13 repelling beads joined by 12 springs

Classical beads a to m move in three dimensions. Each of the springs ab, bc, bm, cd, de, di, ef, fg, fh, ij, jk, jl has the energy r²/2, and each of the 78 pairs of beads adds 1/r, r being their distance. Springs can cross. Enclose the lowest energy E₀.

Bounds are rounded outwards (lower ones down, upper ones up), the best c down, and energies in other dimensions up. Unless stated otherwise, gaps come from the printed bounds.

For any w > 0, 1/r ≥ m(w) − wr²/2 with m = (3/2)w^(1/3), and equality at w = 1/r³. Giving each pair a weight w leaves Σ m(w) plus a quadratic form in the positions, with the matrix Ω = L − L(w), where L is the springs' graph Laplacian and L(w) that of the weights. So Ω ⪰ 0 proves E₀ ≥ Σ m(w).

Equal weights. The degrees are 1, 3, 2, 3, 2, 3, 1, 1, 2, 3, 1, 1, 1, and det(λ − L) = λ(λ − 1)³(λ³ − 6λ² + 8λ − 1)²(λ³ − 9λ² + 23λ − 13). Its lowest nonzero root, 0.1392, must cover the eigenvalue 13w of L(w), so w = 0.0107 (rounded down) and E₀ ≥ 25.78.

Paths. There are 12, 15, 12, 15, 12, 12 pairs at graph distances D = 1, 2, 3, 4, 5, 6. Try w = c/D³. By Cauchy–Schwarz a pair's r² is at most D times the sum of r² along a shortest path, so it loads each spring there by c/D², shared equally among such paths. The loads, divided by c, are
cd de di: 1 + 3/4 + 6/9 + 10/16 + 8/25 + 8/36 = 3.5839
bc ef ij: 1 + 3/4 + 4/9 + 6/16 + 8/25 + 8/36 = 3.1117
ab bm fg fh jk jl: 1 + 2/4 + 1/9 + 2/16 + 2/25 + 4/36 = 1.9272
Loads up to 1 keep Ω ⪰ 0, so c ≈ 0.2790. The unrounded c gives m ≈ 0.9802, 0.4901, 0.3267, 0.2450, 0.1960, 0.1634 and E₀ ≥ 31.02. Testing Ω directly allows c = 0.3695, for 34.06.

Free weights. E is convex in the Gram matrix of the beads, so its minimum in 12 dimensions is easy to find, and its unrounded distances give the best w, here rounded down.
pairs | D | r | w | m | r in 3D
ab bm fg fh jk jl | 1 | 1.228 | 0.539 | 1.22073 | 1.23
bc ef ij | 1 | 1.542 | 0.272 | 0.97188 | 1.54
cd de di | 1 | 1.625 | 0.232 | 0.92170 | 1.63
ac cm eg eh ik il | 2 | 2.547 | 0.0605 | 0.58886 | 2.55
am gh kl | 2 | 1.786 | 0.175 | 0.83902 | 1.79
bd df dj | 2 | 3.167 | 0.0314 | 0.47323 | 3.17
ce ci ei | 2 | 2.815 | 0.0448 | 0.53274 | 2.81
ad dg dh dk dl dm | 3 | 4.109 | 0.0144 | 0.36493 | 4.11
be bi cf cj ej fi | 3 | 4.222 | 0.0132 | 0.35450 | 4.22
ae ai cg ch ck cl ek el em gi hi im | 4 | 5.103 | 0.00752 | 0.29388 | 5.10
bf bj fj | 4 | 5.486 | 0.00605 | 0.27332 | 5.49
af aj bg bh bk bl fk fl fm gj hj jm | 5 | 6.294 | 0.00401 | 0.23831 | 6.29
ag ah ak al gk gl gm hk hl hm km lm | 6 | 7.060 | 0.00284 | 0.21242 | 6.95–7.17
Ω has the diagonal 0.177, 1.564, 1.229, 2.123, 1.229, 1.564, 0.177, 0.177, 1.229, 1.564, 0.177, 0.177, 0.177, and exact elimination finds only the positive pivots 0.177, 0.361, 0.308, 0.679, 0.714, 0.951, 0.002, 0.002, 0.201, 0.07, 0.0009, 0.0003. So E₀ ≥ 36.145. Weights of 14 digits (0.02 s) give 36.16553, and with the best of 150 descents in 3D,
36.16553 ≤ E₀ ≤ 36.16619.

Relative to the upper bound, the gap is 29% with equal weights, 14% with paths, 5.8% with the best c and 0.0018% with free weights. The relaxed optimum spans 5 dimensions (numerically), with Σx² = 67.3, 67.3, 1.60, 1.60, 1.60 along its principal axes. The trial has Σx² = 67.3, 67.3, 4.78. Of the gap, from unrounded values, under 0.1% is the quadratic form Ω, and the tangents lose over 99.9%, led by the row of ag (99.9%). The best energies found in 1D (46.4499) and in 2D (36.2058) obey the same bound.